Magnetization steps of spins 1/2 on an 11-site fragment of the triangular lattice

All 11 sites have spin s = 1/2. H = Σ J Sᵢ·Sⱼ over 18 bonds:
J = 1 on the path 4–5–…–8, 1–2, 1–4, 2–3, 2–4, 2–5, 3–5, 4–6, 6–8, 7–9, 7–10, 8–10, 8–11, 9–10, 10–11
Bound the lowest energy E(S) of each total spin. With M the total Sᶻ, which M are provably the ground state's in H − hM?

Bounds on E(S) are rounded outwards (lower ones down, upper ones up). Gaps, steps and percentages come from the printed numbers.

The polarized state has E(11/2) = 18×0.25 = 4.5. A magnon Σ uᵢS⁻ᵢ lowers this by ε if εuᵢ = Σⱼ J sⱼ(uᵢ − uⱼ). Here Σⱼ J sⱼ is 1 on {1,3,9,11} and 2 on {2,4…8,10}, which leads to ε(ε − 3)(ε² − (7/2)ε + 9/4)²(ε² − (7/2)ε + 11/4)(ε³ − (9/2)ε² + (21/4)ε − 3/4) = 0. The largest ε is 3. Magnons are bosons whose hard cores and SᶻSᶻ repulsion (J > 0) only raise the energy, so E(11/2 − k) ≥ 4.5 − 3k, and ε is the saturation field. A mode with this ε has u = 2 on {6}, 1 on {2,10} and −1 on {4,5,7,8}, and 0 elsewhere.

For S = 5/2, split H − 1.8M into solvable pieces, whose minima add up to a lower bound. S(A) sums the spins on the sites A, and a ⊗ b → c gives the sizes of two spins and of their sum. M′ is a piece's own M:
  0.45 S₁·S₄ − 0.45M′ is least at 1/2 ⊗ 1/2 → 0: 0.45×(−0.75) − 0.45×0 = −0.3375; likewise S₃·S₅, S₇·S₉ and S₈·S₁₁
  0.5 S₂·S(1,3) − 0.75M′ is least at 1/2 ⊗ 1 → 1/2: 0.5×(−1) − 0.75×(1/2) = −0.875; likewise S₁₀·S(9,11)
  0.05 S₄·S(1,6) − 0.075M′ is least at 1/2 ⊗ 1 → 1/2: 0.05×(−1) − 0.075×(1/2) = −0.0875; likewise S₅·S(3,6), S₇·S(6,9) and S₈·S(6,11)
  0.45 S₆·S(4,5,7,8) is least at 1/2 ⊗ 2 → 3/2: 0.45×(−1.5) = −0.675
  0.25 S(1,2,4)² − 0.525M′ is least at spin 1/2: 0.25×0.75 − 0.525×(1/2) = −0.075; likewise S(2,3,5)², S(7,9,10)² and S(8,10,11)²
  0.25 S(2,4,5)² is least at spin 1/2: 0.25×0.75 = 0.1875; likewise S(7,8,10)²
  0.25 S(4,5,6)² − 0.75M′ is least at spin 1/2: 0.25×0.75 − 0.75×(1/2) = −0.1875; likewise S(6,7,8)²
Bonds in several pieces get their full J: 2×0.5 = 1 on 1–2, 2–4, 4–5; 0.5 + 0.45 + 0.05 = 1 on 1–4, 4–6 (and bonds equivalent by symmetry). The pieces' fields total 0.75 + 0.525 + 0.45 + 0.075 = 1.8 on 1, 3, 4, 5, 7, 8, 9, 11; 0.75 + 2×0.525 = 1.8 on 2, 10; 2×0.75 + 4×0.075 = 1.8 on 6. Subtract the squares' s(s+1) terms, 4.5. The sum is −4×0.3375 − 2×0.875 − 4×0.0875 − 0.675 − 4×0.075 + 2×0.1875 − 2×0.1875 − 4.5 = −8.925, so at M = S, E(S) ≥ −8.925 + 1.8S.

A moment bound minimizes ⟨H⟩ requiring only ⟨O†O⟩ ≥ 0 for spin polynomials O of a given degree (at degree 3, scalars and vectors on connected sites), and that S² acts as S(S+1) in the moments used. From degree 2 it also uses two facts about a sector's lowest state: ⟨[H, Sᵢ·Sⱼ×Sₖ]⟩ = 0, and ⟨[O, [H, O]]⟩ ≥ 0 for O = Σ c Sᵢ·Sⱼ. At S = 5/2 the sizes are 15 (<0.1 s), 188 (0.2 s) and 491 (0.5 s) moments. Certified bounds on E(S), with the pieces retuned for each S:
S | multiplets | magnons ≥ | pieces ≥ | degree 1 ≥ | degree 2 ≥ | degree 3 ≥ | trial ≤
9/2 | 10 | 1.500 | 1.500 | −3.177 | 1.494 | 1.499 | 1.500
7/2 | 44 | −1.500 | −1.500 | −4.976 | −1.072 | −0.996 | −0.992
5/2 | 110 | −4.500 | −4.425 | −5.999 | −3.050 | −3.024 | −3.020
3/2 | 165 | −7.500 | −4.500 | −6.585 | −4.074 | −3.929 | −3.898
1/2 | 132 | −10.500 | −4.500 | −6.751 | −4.392 | −4.317 | −4.315

Relative to the spectrum's width, about 4.5 + 4.315 = 8.815, the worst gaps to the trial energies are 70% for magnons (at S = 1/2), 16% for pieces (at S = 5/2), 53% for degree 1 (at S = 9/2), 2.0% for degree 2 (at S = 3/2) and 0.35% for degree 3 (at S = 3/2).

M = S is lowest wherever its trial energy − hS is below the lower bound − hS′ of every other spin S′. That proves these steps below saturation:
  M = 1/2 between h = 0 and −3.929 + 4.315 = 0.386
  M = 3/2 between h = −3.898 + 4.317 = 0.419 and −3.024 + 3.898 = 0.874
  M = 5/2 between h = −3.02 + 3.929 = 0.909 and −0.996 + 3.02 = 2.024
  M = 7/2 between h = −0.992 + 3.024 = 2.032 and 1.5 + 0.992 = 2.492
  M = 9/2 between h = 1.5 + 0.996 = 2.496 and 4.5 − 1.5 = 3
The widest of these, at 5/11 of the full M, spans 37% of the saturation field.